Delsarte–Yudin bounds for 82 particles on the sphere S² with the long-range repulsion −√r

N = 82 classical particles lie on the unit sphere in ℝ³, and r is the chord between two. The energy E sums −√r over all 3321 pairs, and E₀ is its minimum.

Bounds are rounded outwards (lower ones down, upper ones up). Gaps come from the printed bounds, and shares of the gap are rounded so that they add up.

With t = x·y = 1 − r²/2, a pair has f(t) = −(2 − 2t)^(1/4). The zonal polynomials of S² are P₁ = t, P₂ = (3t² − 1)/2, P₃ = (5t³ − 3t)/2, P₄ = (35t⁴ − 30t² + 3)/8, P₅ = (63t⁵ − 70t³ + 15t)/8, P₆ = (231t⁶ − 315t⁴ + 105t² − 5)/16, … By the addition theorem, each structure factor S_k = 1 + (1/41) Σ_pairs P_k(t) is a sum of squares. For h = Σ c_k P_k,
E = 3362 c₀ − 41 h(1) + Σ_pairs (f − h) + 41 Σ_(k≥1) c_k S_k,
so E₀ ≥ 3362 c₀ − 41 h(1) if h ≤ f and c₁, c₂, … ≥ 0.

Where should h touch f? The uniform moments are ⟨t^j⟩ = 0, 1/3, 0, 1/5, 0, 1/7, 0, 1/9, 0, … If S₁ to S_m vanished, a particle's 81 partners would have Σ t^j = 82⟨t^j⟩ − 1 = −1, 79/3, −1, 77/5, −1, 75/7, −1, 73/9, −1, … up to j = m. Rule m, the Gauss or Radau quadrature for these sums, puts w partners at each root t of a polynomial. As f's derivatives are nonnegative, its Hermite interpolant there is an h ≤ f. Each has c_k ≥ 0, and proves E₀ ≥ 41 Σ w f. The last column is the rule's own 1 + Σ w P_(m+1)(t), which no real configuration can make negative. The table skips some m, and its entries are calculated from the unrounded t and w.
m | polynomial | t (w) | f(t) | lower bound | S_(m+1)
1 | 81t + 1 | −0.012 (81) | −1.193 | −3962 | −39
2 | (t + 1)(60t − 19) | −1 (20.24), 0.317 (60.76) | −1.414, −1.081 | −3867.1 | −43
3 | 117t² + 3t − 38 | −0.583 (40.47), 0.557 (40.53) | −1.334, −0.9701 | −3825.3 | −30
4 | (t + 1)(95t² − 35t − 19) | −1 (8.99), −0.299 (41.46), 0.668 (30.55) | −1.414, −1.270, −0.9028 | −3810.4 | −32
5 | 365t³ + 15t² − 213t − 3 | −0.778 (22.46), −0.014 (35.94), 0.751 (22.61) | −1.373, −1.193, −0.8402 | −3801.5 | −24
7 | 1155t⁴ + 70t³ − 960t² − 30t + 93 | −0.863 (14.03), −0.350 (26.32), 0.319 (26.34), 0.834 (14.31) | −1.389, −1.282, −1.080, −0.7587 | −3794.50 | −21
11 | 5313t⁶ + 693t⁵ − 6930t⁴ − 630t³ + 2205t² + 105t − 100 | −0.934 (6.85), −0.670 (14.43), −0.257 (18.73), 0.209 (18.76), 0.624 (14.6), 0.898 (7.63) | −1.402, −1.352, −1.259, −1.122, −0.9315, −0.6723 | −3791.133 | −14
15 | degree 8 | −0.964 (3.76), −0.815 (8.3), …, 0.431 (12.93), 0.714 (10.05), 0.912 (5.99) | −1.408, −1.380, …, −1.033, −0.8695, −0.6481 | −3790.7645 | −0.97
16 | degree 9 | −1 (0.51), −0.947 (4.04), …, 0.433 (12.83), 0.715 (10.01), 0.912 (5.98) | −1.414, −1.405, …, −1.032, −0.8691, −0.6480 | −3790.7637 | 14
At m = 17, the rule has a root outside (−1, 1). Rule 16 has S₁₈ = 7.9, S₁₉ = −10, S₂₀ = 1.8, S₂₁ = −1.5, S₂₂ = 0.83.

For an explicit h of degree 5, round the nodes to −0.8, −0.8, 0, 0, 0.8, 0.8 (doubled where h is tangent). Calculated unrounded and shown to 4 decimals, f's divided differences are
order 0: −1.3774, −1.3774, −1.1892, −1.1892, −0.7953, −0.7953
order 1: 0.1913, 0.2353, 0.2973, 0.4924, 0.9941
order 2: 0.055, 0.0775, 0.2439, 0.6271
order 3: 0.0281, 0.104, 0.479
order 4: 0.0474, 0.2344
order 5: 0.1168
h = −1.3774 + 0.1913(t + 0.8) + 0.055(t + 0.8)² + 0.0281(t + 0.8)²t + 0.0474(t + 0.8)²t² + 0.1168(t + 0.8)²t²(t − 0.8)
= −1.1892 + 0.2973t + 0.0705t² + 0.0292t³ + 0.1409t⁴ + 0.1168t⁵
= −1.1375 + 0.3649 P₁ + 0.1275 P₂ + 0.0636 P₃ + 0.0322 P₄ + 0.0148 P₅.
Here f − h = (t + 0.8)²t²(t − 0.8)² f⁽⁶⁾(ξ)/720 ≥ 0, h(1) = −0.53 and E₀ ≥ −3803.

Rule 16 violates S₁₉ ≥ 0. Linear programs go further, with h ≤ f proved in interval arithmetic.
degree | k > 16 held at S_k ≈ 0 | nearest shells t (w) with w ≥ 0.01, uncertified | lower bound | next S_k ≤ −0.002 (k ≤ 42) | seconds
19 | 19 | 0.438 (12.6), 0.716 (9.94), 0.912 (5.97) | −3790.7625 | S₂₀ = −4.9 | 0.06
20 | 19, 20 | 0.441 (12.36), 0.716 (9.9), 0.912 (5.96) | −3790.7620 | S₂₁ = −7.7 | 0.06
21 | 19, 20, 21 | 0.462 (10.6), 0.719 (9.66), 0.912 (5.94) | −3790.7593 | S₂₂ = −5.0 | 0.07
22 | 19, 20, 21, 22 | 0.484 (8.1), 0.72 (9.51), 0.912 (5.93) | −3790.7586 | S₂₃ = −7.4 | 0.07
42 | 18, 19, 20, 21, 22, 23, 24, 25, 26, 27, 31, 32, 36, 37, 38, 39, 40, 41, 42 | 0.671 (5.52), 0.748 (5.17), 0.913 (5.81) | −3790.7517 | – | 0.2

The best of 1000 numerical descents has, numerically, the point group D2, 21 kinds of site and the Delaunay coordinations 5 (×12), 6 (×70), with t from −1 to 0.927. Its verified energy gives −3790.7517 ≤ E₀ ≤ −3790.7198. Random positions average −3757.28, so the correlation energy (the amount that the upper bound saves) is 33.44. Relative to the correlation energy, the gap is 512% at degree 1, 228% at 2, 103% at 3, 59% at 4, 32% at 5, 11% at 7, 1.2% at 11, 0.13% at 15, 0.13% at 16, 0.13% at 19, 0.13% at 20, 0.12% at 21, 0.12% at 22 and 0.095% at 42.

Of the remaining gap of 0.0319, Σ (f − h) supplies 46.1% (all shares are uncertified, and from unrounded values). Here the trial's pairs are assigned to the relaxed optimum's nearest shell in t, for the first 7 of 18:
r | partners, relaxed | partners, trial | share of gap
0.417 | 5.81 | 5.85 | 39.8%
0.709 | 5.17 | 4.98 | 3.2%
0.811 | 5.52 | 6.1 | 0.5%
1.044 | 7.30 | 4.88 | 0.1%
1.092 | 2.57 | 4.49 | under 0.1%
1.173 | 4.13 | 5.12 | under 0.1%
1.334 | 7.02 | 5.41 | under 0.1%
The S_k supply 53.9%, with 27.3% from those that the next table leaves out. Forbidding P_k at degree 42 adds the last column to the relative gap. A 0 means zero within the solvers' tolerance.
k | c_k | relaxed S_k | trial S_k | share of gap | loss
1 | 0.374 | 0 | 0 | 0% | 2000%
2 | 0.140 | 0 | 7.5×10⁻⁶ | 0.1% | 423%
13 | 0.000761 | 0 | 0.078 | 7.7% | 0.47%
14 | 0.000313 | 0 | 0.095 | 3.8% | 0.19%
15 | 9.10×10⁻⁵ | 0 | 0.47 | 5.5% | 0.041%
16 | 0 | 3.7 | 6.1 | 0% | 0
17 | 0 | 11 | 4.7 | 0% | 0
18 | 2.67×10⁻⁵ | 0 | 1.5 | 5.1% | 0.00023%
19 | 6.83×10⁻⁵ | 0 | 0.50 | 4.4% | 0.019%

No slack term can exceed the gap, so a ground state has every r ≥ 0.18 (by interval bounds on the last f − h; the trial's least is 0.383) and S₁ ≤ 0.0319/(41c₁) ≤ 0.0021, or |Σx| ≤ 0.42.